Model of an ion on its second red and first blue sidebands: fifth level of a sector

A doublet (σz = ±1, σ₊ = σ₋† = |↑⟩⟨↓|) couples to an untruncated oscillator a. In units of a's quantum,
H = a†a + 0.1σz + 0.6(a²σ₊ + a†²σ₋) + 0.6(a†σ₊ + aσ₋).
Enclose the fifth-lowest eigenvalue E among the states that H connects to |0,↓⟩ (no quanta).

Bounds are rounded outwards (lower ones down, upper ones up). Gaps come from the printed numbers.

a²σ₊ annihilates |0,↓⟩, and a†σ₊ and a†²σ₋ alternately generate |0,↓⟩, |1,↑⟩, |3,↓⟩, |4,↑⟩, |6,↓⟩, …. In this chain d(n) = ⟨n|H|n⟩ and β(n) = ⟨n−1|H|n⟩², counting sites from 0.
|3j,↓⟩: d(2j) = 3j − 0.1, β(2j) = 0.36(3j)(3j−1).
|3j+1,↑⟩: d(2j+1) = (3j+1) + 0.1 = 3j + 1.1, β(2j+1) = 0.36(3j+1).
Thus d = −0.1, 1.1, 2.9, 4.1, 5.9, 7.1, 8.9, 10.1, … and β = 0, 0.36, 2.16, 1.44, 10.8, 2.52, 25.92, 3.6, ….

For any weight q > 0, a link can lower the energy by at most qψ(n)² + (β/q)ψ(n−1)², by a completed square. So H ≥ diag R, with R(n) = d(n) − q(n) − β(n+1)/q(n+1) and q(0) = 0. For the tail, q(2j) = 0.64(3j) and q(2j+1) = 0.16(3j+1) give
R(2j) = 3j − 0.1 − 0.64(3j) − 2.25 = 1.08j − 2.35,
R(2j+1) = 3j + 1.1 − 0.16(3j+1) − 0.5625(3j+2) = 0.8325j − 0.185.
Beyond site 17, R(n) ≥ R(19) = 7.3075 ≥ x = 3.516, so there the pivots of H − x, eliminated inwards by p(n) = d(n) − x − β(n+1)/p(n+1), are at least q(n). From q(18) = 17.28, rounding down:
p(17): 21.584 − 252.72/17.28 → 6.959
p(16): 20.384 − 9/6.959 → 19.09
p(15): 18.584 − 198.72/19.09 → 8.174
p(14): 17.384 − 7.92/8.174 → 16.415
p(13): 15.584 − 151.2/16.415 → 6.372
p(12): 14.384 − 6.84/6.372 → 13.31
p(11): 12.584 − 110.16/13.31 → 4.307
p(10): 11.384 − 5.76/4.307 → 10.046
p(9): 9.584 − 75.6/10.046 → 2.058
p(8): 8.384 − 4.68/2.058 → 6.109
p(7): 6.584 − 47.52/6.109 → −1.195
p(6): 5.384 + 3.6/1.195 → 8.396
p(5): 3.584 − 25.92/8.396 → 0.496
p(4): 2.384 − 2.52/0.496 → −2.697
p(3): 0.584 + 10.8/2.697 → 4.588
p(2): −0.616 − 1.44/4.588 → −0.93
p(1): −2.416 + 2.16/0.93 → −0.094
p(0): −3.616 + 0.36/0.094 → 0.213
With four negative pivots, Sylvester's law of inertia allows at most four levels below x, so E ≥ 3.516.

Cutting the chain after site 17 can only raise each level (Ritz). At x = 3.518, rounding up:
p(17): 21.582 → 21.582
p(16): 20.382 − 9/21.582 → 19.965
p(15): 18.582 − 198.72/19.965 → 8.629
p(14): 17.382 − 7.92/8.629 → 16.465
p(13): 15.582 − 151.2/16.465 → 6.399
p(12): 14.382 − 6.84/6.399 → 13.314
p(11): 12.582 − 110.16/13.314 → 4.309
p(10): 11.382 − 5.76/4.309 → 10.046
p(9): 9.582 − 75.6/10.046 → 2.057
p(8): 8.382 − 4.68/2.057 → 6.107
p(7): 6.582 − 47.52/6.107 → −1.199
p(6): 5.382 + 3.6/1.199 → 8.385
p(5): 3.582 − 25.92/8.385 → 0.491
p(4): 2.382 − 2.52/0.491 → −2.75
p(3): 0.582 + 10.8/2.75 → 4.51
p(2): −0.618 − 1.44/4.51 → −0.937
p(1): −2.418 + 2.16/0.937 → −0.112
p(0): −3.618 + 0.36/0.112 → −0.403
Five are negative, so E < 3.518.

Likewise, with more digits and enough sites to converge, for levels 1 to 6:
level | uncoupled | lower | upper
1 | −0.1 | −0.5145 | −0.5144
2 | 1.1 | 0.3939 | 0.3940
3 | 2.9 | 1.1876 | 1.1877
4 | 4.1 | 2.3211 | 2.3212
5 | 5.9 | 3.5169 | 3.5170
6 | 7.1 | 4.0576 | 4.0577
Levels 5 and 6 stay at least 0.540 apart.

Levels 4 to 6 have the mean spacing D ≈ 0.868. Each row is a separate certificate, whose pivots keep more digits than the worked ones.
last site kept | lower (pivots) | upper (chain cut there) | gap/D | time
4 | 0.89 (tail) | 8.51 | 8.8 | 3 ms
6 | 1.97 (tail) | 4.06 | 2.4 | 3 ms
10 | 3.36 | 3.65 | 0.33 | 3 ms
14 | 3.5131 | 3.5188 | 0.0066 | 5 ms
18 | 3.516908 | 3.516923 | 1.7e-5 | 5 ms
22 | 3.516917963 | 3.516917974 | 1.3e-8 | 4 ms
(tail): set by the least R further out.

The uncertified eigenvector's largest weights are 17% on |13,↑⟩, 15% on |12,↓⟩ and 13% on |7,↑⟩, with ⟨a†a⟩ ≈ 10.1 and ⟨σz⟩ ≈ 0.028.